The mixture A₅B₂C₂ in a three-dimensional trap, with Gaussian forces

Five bosons A of mass 3, two bosons B of mass 4 and two bosons C of mass 6 move in ℝ³, each with p²/2m + ½mx² (ħ = ω = 1). A pair at distance r has V = −0.2 exp(−r²) for AA, V = 0.8 exp(−r²) for AB, V = −0.2 exp(−r²) for AC, V = 0.4 exp(−r²) for BB, V = 0.4 exp(−r²) for BC and V = 0.2 exp(−r²) for CC. E is the ground-state energy.

Bounds, including those on the pairs' levels, are rounded outwards (lower ones down, upper ones up). The gap and percentages come from the printed numbers.

The total mass is 15 + 8 + 12 = 35. Post's identity makes H − 3/2 a sum of pair terms ½wp² + ½kr² + V, with k = mm′/35 and w = (m + m′)²/(35mm′). Bazley's projection certifies their levels.
pair | number | k | w | √(wk) | first order | level ≥
AA | 10 | 9/35 | 4/35 | 0.1714 | 0.2571 − 0.0930 | 0.1577
AB | 10 | 12/35 | 7/60 | 0.2000 | 0.3000 + 0.4015 | 0.6037
AC | 10 | 18/35 | 9/70 | 0.2571 | 0.3857 − 0.1089 | 0.2729
BB | 1 | 16/35 | 4/35 | 0.2286 | 0.3429 + 0.2177 | 0.5402
BC | 4 | 24/35 | 5/42 | 0.2857 | 0.4286 + 0.2372 | 0.6509
CC | 1 | 36/35 | 4/35 | 0.34286 | 0.5143 + 0.1299 | 0.6416
So E ≥ 1.5 + 10 × 0.1577 + 10 × 0.6037 + 10 × 0.2729 + 0.5402 + 4 × 0.6509 + 0.6416 = 15.6284.

The internal kinetic energy of A₅, B₂ and C₂ can be reshared, since any normalized mix of pᵢ − P/N, pⱼ − P′/N′ and two species' relative momentum is conjugate to r, with P and P′ their total momenta. A share s from N bosons of total mass M gives like pairs w = 4s/M, and n unlike pairs √w = Σ√(s(N − 1)²/Mn) + √((M + M′)²/35MM′n). A gives 0.548 (was 3/7) to AA, 0.062 (was 8/35) to AB and 0.39 (was 12/35) to AC; B gives 0.283 (was 3/7) to AB, 0.275 (was 8/35) to BB and 0.442 (was 12/35) to BC; C gives 0.573 (was 3/7) to AC, 0.141 (was 8/35) to BC and 0.286 (was 12/35) to CC (0.93 s to optimize).
pair | w, rounded down | √(wk) | first order | level ≥
AA | 0.548 × 4/15 ≥ 0.14613 | 0.19385 | 0.2908 − 0.0861 | 0.1988
AB | [√(0.062 × 8/75) + √(0.283 × 1/80) + √(529/42000)]² ≥ 0.064023 | 0.14816 | 0.2222 + 0.4668 | 0.5589
AC | [√(0.39 × 8/75) + √(0.573 × 1/120) + √(81/7000)]² ≥ 0.14488 | 0.27296 | 0.4094 − 0.1056 | 0.3000
BB | 0.275 × 1/2 ≥ 0.13750 | 0.2507 | 0.3761 + 0.2076 | 0.5647
BC | [√(0.442 × 1/32) + √(0.141 × 1/48) + √(5/168)]² ≥ 0.11850 | 0.28506 | 0.4276 + 0.2375 | 0.6502
CC | 0.286 × 1/3 ≥ 0.095333 | 0.3131 | 0.4697 + 0.1342 | 0.6013
Now E ≥ 1.5 + 10 × 0.1988 + 10 × 0.5589 + 10 × 0.3000 + 0.5647 + 4 × 0.6502 + 0.6013 = 15.8438.

From above take exp(−½Σar²), with a = 0.33 for AA, 0.11 for AB, 0.6 for AC, 0.39 for BB, 0.52 for BC and 0.95 for CC. A pair has ⟨r²⟩ = (3/2)R and ⟨exp(−r²)⟩ = (1 + R)^(−3/2), where R is its resistance in a network of conductances a. Modes within A have stiffness 5 × 0.33 + 2 × 0.11 + 2 × 0.6 = 3.07, within B have stiffness 5 × 0.11 + 2 × 0.39 + 2 × 0.52 = 2.37 and within C have stiffness 5 × 0.6 + 2 × 0.52 + 2 × 0.95 = 5.94. Energies are rounded up.
pair | R | (3/4)a(1/m + 1/m′) | (3/4)kR | ⟨V⟩ | all such pairs
AA | 2/3.07 ≈ 0.6515 | 0.1650 | 0.1257 | −0.0942 | 1.9650
AB | (4/5)/3.07 + (1/2)/2.37 + 1/2.6446 ≈ 0.8497 | 0.0482 | 0.2185 | 0.3181 | 5.8480
AC | (4/5)/3.07 + (1/2)/5.94 + 1/6.719 ≈ 0.4936 | 0.2250 | 0.1904 | −0.1095 | 3.0590
BB | 2/2.37 ≈ 0.8439 | 0.1463 | 0.2894 | 0.1598 | 0.5955
BC | (1/2)/2.37 + (1/2)/5.94 + 1/3.010 ≈ 0.6274 | 0.1625 | 0.3227 | 0.1927 | 2.7116
CC | 2/5.94 ≈ 0.3367 | 0.2375 | 0.2598 | 0.1295 | 0.6268
With the centre of mass, E ≤ 16.3059.

So 15.8438 ≤ E ≤ 16.3059. The gap 0.4621 is 7.4% of the trial state's Σ|⟨V⟩| = 6.28, and resharing closed 32% of Post's. Gaussians of the unrounded widths overshoot the reshared levels by totals of 0.0093 for AA, 0.3421 for AB, 0.0105 for AC, 0.0067 for BB, 0.0274 for BC and 0.0004 for CC, leaving 0.0657 for the trial state's extra kinetic energy and rounding. Repulsion wins, as E is above the free 13.5.

Changing only AB gives:
V for AB | A's share to AB | Post | reshared | upper
−0.8 exp(−r²) | 0.374 | 7.857 | 8.171 | 8.322
0.4 exp(−r²) | 0.08 | 14.356 | 14.504 | 14.596
1.6 exp(−r²) | 0.08 | 17.148 | 17.315 | 19.122